Six impenetrable particles of unequal masses

Point particles of masses 2, 1, 4, 1, 2 and 2 keep that order in a hard box of length 1. H = −Σ(1/mᵢ)∂ᵢ², and ψ vanishes at every contact, so this is a billiard in a 6-simplex. Bound its ground energy E, in units of π².

Bounds are rounded outwards (lower ones down, upper ones up). Percentages come from the printed bounds.

Equal masses m are free fermions with E = 91/m, and adding mass lowers E, so 91/4 ≤ E ≤ 91.

Let s₀, …, s₆ be the gaps. Their product φ is positive, and its local energy Hφ/φ, whose minimum is a lower bound (Barta), is 1/(s₀s₁) + 2/(s₁s₂) + 1/(2s₂s₃) + 2/(s₃s₄) + 1/(s₄s₅) + 1/(s₅s₆). Apply AM–GM with the weights (6, 7, 2, 8, 4, 7)/34. The resulting monomial is least at s = (6, 13, 9, 10, 12, 11, 7)/68, so π²E ≥ 8×34³/(6⁶·7¹⁴·8¹⁴·9⁹·10¹⁰·11¹¹·12¹⁸·13¹³·14⁷)^(1/34), or E ≥ 33.82.

Dropping the kinetic energy of every (k + 1)-th particle turns it into a wall that may stand anywhere. A block between walls costs e/length², and by Hölder the blocks together cost at least (Σ∛e)³. Unequal blocks are triangles and tetrahedra, certified by finite elements. Their e and all cube roots are rounded down.

k | frozen particles | blocks' masses and e | cost
1 | 1, 3, 5 | (1) 1; (1) 1; (2) 1/2 | (1 + 1 + 0.793)³ ≥ 21.78
1 | 2, 4, 6 | (2) 1/2; (4) 1/4; (2) 1/2 | (0.793 + 0.629 + 0.793)³ ≥ 10.86
2 | 1, 4 | (1, 4) 2.812; (2, 2) 5/2 | (1.411 + 1.357)³ ≥ 21.20
2 | 2, 5 | (2) 1/2; (4, 1) 2.812; (2) 1/2 | (0.793 + 1.411 + 0.793)³ ≥ 26.91
2 | 3, 6 | (2, 1) 3.643; (1, 2) 3.643 | (1.538 + 1.538)³ ≥ 29.10
3 | 1, 5 | (1, 4, 1) 10.34; (2) 1/2 | (2.178 + 0.793)³ ≥ 26.22
3 | 2, 6 | (2) 1/2; (4, 1, 2) 7.369 | (0.793 + 1.945)³ ≥ 20.52
3 | 3 | (2, 1) 3.643; (1, 2, 2) 9.163 | (1.538 + 2.092)³ ≥ 47.83
3 | 4 | (2, 1, 4) 7.369; (2, 2) 5/2 | (1.945 + 1.357)³ ≥ 36.00

Each particle moves in k of its k + 1 rows, so E ≥ 21.78 + 10.86 ≥ 32.64, E ≥ (21.20 + 26.91 + 29.10)/2 ≥ 38.60 and E ≥ (26.22 + 20.52 + 47.83 + 36.00)/3 ≥ 43.52. From above, try Πsᵃ, with a power a for each gap.

gap | adjacent Σ1/m | a | Σ(1/m)/(2a − 1) | mean s
s₀ | 1/2 | 5/4 | 1/3 | 3.5/28 = 0.125
s₁ | 1/2 + 1 = 3/2 | 7/4 | 3/5 | 4.5/28 = 0.161
s₂ | 1 + 1/4 = 5/4 | 3/2 | 5/8 | 4/28 = 0.143
s₃ | 1/4 + 1 = 5/4 | 3/2 | 5/8 | 4/28 = 0.143
s₄ | 1 + 1/2 = 3/2 | 7/4 | 3/5 | 4.5/28 = 0.161
s₅ | 1/2 + 1/2 = 1 | 3/2 | 1/2 | 4/28 = 0.143
s₆ | 1/2 | 5/4 | 1/3 | 3.5/28 = 0.125

With Σ(2a + 1) = 28 and the fourth column's sum, Dirichlet's integral gives π²E ≤ 27×26×(217/60)/4. A polynomial factor improves on it:

degree | terms | E ≤ | excess over 47.83 | time
0 | 1 | 64.32 | 34% | 6 ms
1 | 7 | 63.33 | 32% | 6 ms
2 | 28 | 58.89 | 23% | 7 ms
3 | 84 | 57.68 | 21% | 20 ms

So 47.83 ≤ E ≤ 57.68, where the lower bound is the cost of freezing particle 3, since each row is a bound by itself. The last trial state has the mean gaps (0.113, 0.163, 0.152, 0.153, 0.164, 0.142, 0.113).